The transverse-field Ising model on a 10-site fragment of the triangular lattice, at Γ = 1.5

With Pauli matrices on 10 sites, H = C − Γ Σ Xᵢ and C = Σ J ZᵢZⱼ over 15 bonds:
J = 2 on 1–4, 3–8, 4–5, 6–7, 7–10
J = 1 on 3–4, 3–7
J = −1 on 1–2, 1–5, 2–5, 4–8, 6–9, 6–10, 7–8, 9–10
Bound the lowest energy E₀.

Bounds are rounded outwards (lower ones down, upper ones up), and the values g(b) are rounded down before they are summed. Errors come from the printed bounds.

C is least, −20, in 2 configurations, such as {4,7,8} down. So −20 − 10×1.5 = −35 ≤ E₀ ≤ −20. Give each site half of its bonds' energy, of size at most ½Σ|J|. Xᵢ anticommutes with that, so E₀ ≥ −2×√(1.5² + 1²) − 6×√(1.5² + 2²) − 2×√(1.5² + 3²) ≥ −25.314.

No off-diagonal element is positive, so E₀ ≥ min Hψ/ψ over configurations, for any ψ > 0 (Barta). Take ψ = r^(C/2) with r = 0.744. If flipping site i raises C by 2bᵢ, then Hψ/ψ = Σ g(bᵢ) with g(b) = −b/2 − 1.5×0.744ᵇ, which is at least −3.255 at b = 6, −2.46 at 4, −1.831 at 2, −1.5 at 0, −1.71 at −2, −2.896 at −4, −5.845 at −6. The worst configuration at each value of C:
C | configurations | down spins of the worst | Hψ/ψ
−20 | 2 | {4,7,8} | 2g(6) + 6g(4) + 2g(2) ≥ −24.932
−16 | 8 | {2,4,7,8} | 2g(6) + 4g(4) + 3g(2) + g(−2) ≥ −23.553
−12 | 40 | {1,4,7,8} | g(6) + 4g(4) + 3g(2) + g(0) + g(−4) ≥ −22.984
−8 | 88 | {4,8} | g(6) + 2g(4) + 4g(2) + 2g(0) + g(−6) ≥ −24.344
−4 | 212 | {2,7,8} | g(6) + 2g(4) + 3g(2) + 3g(−2) + g(−6) ≥ −24.643
0 | 248 | {2,4,8,9} | g(6) + 4g(2) + 4g(−2) + g(−6) ≥ −23.264
4 | 312 | {8} | 2g(2) + 6g(0) + 2g(−6) ≥ −24.352
8 | 104 | {2,8} | g(2) + 4g(0) + 3g(−2) + 2g(−6) ≥ −24.651
12 | 10 | {2,8,9} | 2g(0) + 6g(−2) + 2g(−6) ≥ −24.95
So Barta's bound is E₀ ≥ −24.95.

The eigenvector certifies −23.18399 ≤ E₀ ≤ −23.18398. It has mean X ≈ 0.43, and weight ≈ 0.58 on the 2 minima of C. Optimized Barta and Rayleigh bounds, with sizes counted after symmetry, and errors from that upper end relative to the 3.18398 that it gains below −20:
  log ψ ∝ C (1 parameter): −24.930 (55%) and −22.399 (25%)
  a weight per bond (6 parameters): −23.965 (25%) and −22.603 (18%)
  + ZᵢZⱼ at distance 2 (10 parameters): −23.651 (15%) and −22.976 (6.5%)
  + all ZᵢZⱼ (17 parameters): −23.518 (10%) and −23.094 (2.8%)
  + any function of each bᵢ (22 parameters): −23.333 (4.7%) and −23.146 (1.2%)
Minimizing ⟨H⟩ subject only to ⟨O†O⟩ ≥ 0 needs no enumeration. It gives −23.665 (15%; 56 moments) with O spanned by 1 and single Paulis, −23.665 (15%; 113 moments) with bond ZZ too and −23.224 (1.3%; 604 moments, 0.3 s) with all bond strings.

The two simple lower bounds at other fields, each retuned:
Γ | anticommutation ≥ | r | Barta ≥ | E₀ ≤
0.25 | −20.18 | 0.53 | −20.27 | −20.08
1 | −22.57 | 0.6841 | −22.46 | −21.41
3 | −36.45 | 0.8452 | −35.66 | −33.30
10 | −102.17 | 0.9501 | −101.66 | −100.80